Local energies of the spin-1 compass bond-alternating chain

Each cell n ∈ ℤ has spins aₙ and bₙ of length 1 (ħ = 1), and

H = Σₙ [−aˣₙbˣₙ + 1.5 bᶻₙaᶻₙ₊₁].

Bound the ground-state energy per cell, e, by Barta's inequality with Jastrow functions.

Bounds are rounded outwards (lower ones down, upper ones and ⟨H⟩ up), but a fraction's decimal after ≈ is rounded to the nearest. Gaps come from the printed bounds.

No off-diagonal element in the z basis is positive. The ground state is then nonnegative, so for any ψ > 0, e is an average of the local energy Hψ/ψ per cell over configurations, and at least its minimum. For spins of length s and z component m, put ψ = φ Π √binomial(2s, s + m). A step from m to m ± 1 then contributes s ∓ m in place of a square root. A pattern lists the sites in the order a₁, b₁, a₂, … and repeats. In patterns, +, 0 and − are m = 1, 0 and −1.

For φ = 1 the local energy is 0.5 on ++, −1 on +0, −2.5 on +−, −0.25 on +++0 and −1.75 on ++0−, and a search of all patterns finds nothing lower than −2.5.

For φ = Πₙ u^((aᶻₙ)² + (bᶻₙ)²), lowering aᶻₙ and lowering bᶻₙ multiplies φ by u^(−2aᶻₙ − 2bᶻₙ + 2); lowering aᶻₙ and raising bᶻₙ, by u^(−2aᶻₙ + 2bᶻₙ + 2) (with the values before the move).

pattern | local energy | at u = 7/5
++ | 1.5 − u⁻² | 0.9898
+0 | −1 | −1.0000
+− | −1.5 − u⁻² | −2.0102
00 | −u² | −1.9600
+00− | −1.75 | −1.7500

Each piece of the local energy depends on at most two consecutive spins, so a configuration is a path through overlapping words, and the lowest is a cycle. The table shows a few, including the lowest from a search of them all, the pattern +−, so e ≥ −197/98 ≈ −2.0102.

For φ = Πₙ u^((aᶻₙ)² + (bᶻₙ)²) v^(bᶻₙaᶻₙ₊₁), lowering aᶻₙ and lowering bᶻₙ multiplies φ by u^(−2aᶻₙ − 2bᶻₙ + 2) v^(−bᶻₙ₋₁ − aᶻₙ₊₁); lowering aᶻₙ and raising bᶻₙ, by u^(−2aᶻₙ + 2bᶻₙ + 2) v^(−bᶻₙ₋₁ + aᶻₙ₊₁).

pattern | local energy | at u = 5/4, v = 1/2
++ | 1.5 − u⁻²v⁻² | −1.0600
+0 | −0.5(v⁻¹ + v) | −1.2500
+− | −1.5 − u⁻²v² | −1.6600
00 | −u² | −1.5625
++00 | −0.5u⁻² − 0.125(u²v⁻² + u²v²) − 0.25u² | −1.5407

With words of four spins, the search finds no cycle below the pattern +−, so e ≥ −1.66.

A matrix-product state of bond dimension 16 gives e ≤ −1.60308. Each row below optimizes one factor for every product of z components of its type and of even degree. Distances count places in the order above. The factors printed above were simplified, so a row of the same type can do better. A gap is the distance to −1.60308 as a fraction of |e| ≈ 1.60308.

products | factors | e ≥ | gap | some lowest patterns | ⟨H⟩ in ψ | time
one site | 2 | −2.00001 | 25% | +−, 00, −+ | −0.888 | 0.01 s
pairs, distance ≤ 1 | 4 | −1.641 | 2.4% | ++, +−, −+ | −1.379 | 0.01 s
pairs, distance ≤ 2 | 6 | −1.641 | 2.4% | ++, +−, −+ | −1.379 | 0.02 s
pairs, distance ≤ 3 | 8 | −1.641 | 2.4% | ++, +−, −+ | −1.379 | 0.07 s
degree ≤ 4, distance ≤ 1 | 6 | −1.638 | 2.2% | ++, +−, 00 | −1.396 | 0.01 s
degree ≤ 4, distance ≤ 2 | 16 | −1.638 | 2.2% | ++, +−, 00 | −1.411 | 0.04 s

So local energies and that state give −1.638 ≤ e ≤ −1.60308. The lower bound comes from the optimized factors of the row “degree ≤ 4, distance ≤ 1”, by a separate certificate that is not printed. For comparison, locally translation-invariant density matrices on five spins give e ≥ −1.60407 (0.4 s), a gap of 0.00099, which is 35 times narrower than the 0.03492 of local energies. Altogether, with those density matrices, −1.60407 ≤ e ≤ −1.60308.